A moment hierarchy for spins 1 on a tube of 8 stacked triangles

All 24 sites have spin s = 1. H = Σ J Sᵢ·Sⱼ over 45 bonds:
J = 1 on 1–2, 1–3, 1–4, 2–3, 2–5, 3–6, 4–5, 4–6, 4–7, 5–6, 5–8, 6–9, 7–8, 7–9, 7–10, 8–9, 8–11, 9–12, 10–11, 10–12, 10–13, 11–12, 11–14, 12–15, 13–14, 13–15, 13–16, 14–15, 14–17, 15–18, 16–17, 16–18, 16–19, 17–18, 17–20, 18–21, 19–20, 19–21, 19–22, 20–21, 20–23, 21–24, 22–23, 22–24, 23–24
It has 2.8×10¹¹ states and 12 site symmetries. Enclose its ground-state energy E₀.

Bounds are rounded outwards (lower ones down, upper ones up). Gaps and percentages come from the printed bounds.

Luttinger–Tisza. As a matrix, J + diag(μ) ⪰ 0 for μ = 2 on {1,2,3,22,23,24} and 3 on {4…21}. Then H + ½Σ μSᵢ² is a sum of squares, and E₀ ≥ −½Σ μ s(s+1) = −½(6×2×2 + 18×3×2) ≥ −66.000. With s² instead, unentangled states have ⟨H⟩ ≥ −33.000.

Or split H into solvable pieces and their symmetry images, and add up the minima. S(A) sums the spins on the sites A:
  0.5 S₄·S(1,5,6,7) ≥ −0.5×1×(4 + 1) = −2.5 [6 images]
  0.5 S₁₀·S(7,11,12,13) ≥ −0.5×1×(4 + 1) = −2.5 [6 images]
  0.5 S₇·S(8,9,10) ≥ −0.5×1×(3 + 1) = −2 [6 images]
  0.5 S(1,2,3)² ≥ 0; likewise S(22,23,24)²
  0.5 S₄·S(1,7) ≥ −0.5×1×(2 + 1) = −1.5; likewise S₅·S(2,8), S₆·S(3,9), S₁₉·S(16,22), S₂₀·S(17,23) and S₂₁·S(18,24)
Pairs in several pieces get their full J: 2×0.5 = 1 on 1–4, 4–5, 4–7, 7–8, 7–10, 10–11, 10–13 (and pairs equivalent by symmetry). Subtract the squares' s(s+1) terms, 3×2 = 6. So E₀ ≥ −6×2.5 − 6×2.5 − 6×2 − 6×1.5 − 6 = −57. Luttinger–Tisza's optimum would make 0.5 S₄·S(1,5,6,7) ≈ −3.00, below its minimum.

Singlets on 1–4, 2–5, 3–6, 7–10, 8–11, 9–12, 13–16, 14–17, 15–18, 19–22, 20–23, 21–24 give E₀ ≤ −12×2 = −24.

Matrix-product states of spin 0 keeping 10, 30, 100 and 300 multiplets (16 s) certify E₀ ≤ −42.210, −42.594, −42.624 and −42.624. From below, minimize ⟨H⟩ over moments that obey ⟨O†O⟩ ≥ 0 for O in a growing span of operators, and two commutator conditions that any ground state meets. Quadratics are Sᵢ·Sⱼ, Sᵢ×Sⱼ and the symmetric traceless tensors SᵢᵃSⱼᵇ (also with i = j). Gaps are relative to the best trial energy, −42.624:
  the identity and the 24 spins, which is Luttinger–Tisza with the best μ (36 moments, <0.1 s): E₀ ≥ −66.000, gap 55%
  + quadratics on the 45 bonds (469 moments, 0.2 s): E₀ ≥ −45.070, gap 5.7%
  + quadratics on 105 pairs within distance 2 (1427 moments, 2 s): E₀ ≥ −44.673, gap 4.8%
  + ⟨[H, Sᵢ·Sⱼ×Sₖ]⟩ = 0 on connected sites (1427 moments, 2 s): E₀ ≥ −44.668, gap 4.8%
  + ⟨[O†, [H, O]]⟩ ≥ 0 on bonds (1427 moments, 3 s): E₀ ≥ −44.666, gap 4.8%
So −1.8611 ≤ E₀/24 ≤ −1.7760. Entanglement gains at least −33 + 42.624 = 9.624, and the enclosure's width, 2.042, is 21% of that.

The quadratics gain 21.327 in reaching −44.673. That bound falls to −46.312 (8% of the gain lost) without Sᵢ·Sⱼ, falls to −55.145 (49% of the gain lost) without Sᵢ×Sⱼ and barely changes without the tensors.

Uncertified mean ⟨Sᵢ·Sⱼ⟩ in the last relaxation (trial state in brackets), for 78 of the 276 pairs:
  distance 1: −0.811 (−0.728) on 6 pairs like 1–2, −1.400 (−1.393) on 6 pairs like 1–4, −0.676 (−0.624) on 6 pairs like 4–5, −1.228 (−1.205) on 6 pairs like 4–7, −0.709 (−0.639) on 6 pairs like 7–8, −1.290 (−1.263) on 6 pairs like 7–10, −0.699 (−0.633) on 6 pairs like 10–11
  distance 2: 0.520 (0.489) on 12 pairs like 1–5
  distance 3: −0.401 (−0.424) on 12 pairs like 1–8
  distance 4: 0.351 (0.340) on 12 pairs like 1–11
The pieces' gap of 34% arises as the trial state's unrounded correlations give 0.5 S₄·S(1,5,6,7) ≈ −1.92 against −2.5, 0.5 S₁₀·S(7,11,12,13) ≈ −1.88 against −2.5, 0.5 S₇·S(8,9,10) ≈ −1.27 against −2, 0.5 S(1,2,3)² ≈ 0.82 against 0 and 0.5 S₄·S(1,7) ≈ −1.30 against −1.5.

With ⟨H⟩ at most the trial energy, quadratics and commutators certify that in any ground state ⟨Sᵢ·Sⱼ⟩, averaged over the 6 pairs like 4–5, is in [−0.802, −0.332], out of [−2, 1]. Likewise S(S+1) ≤ 18.7, so the total spin is at most 3.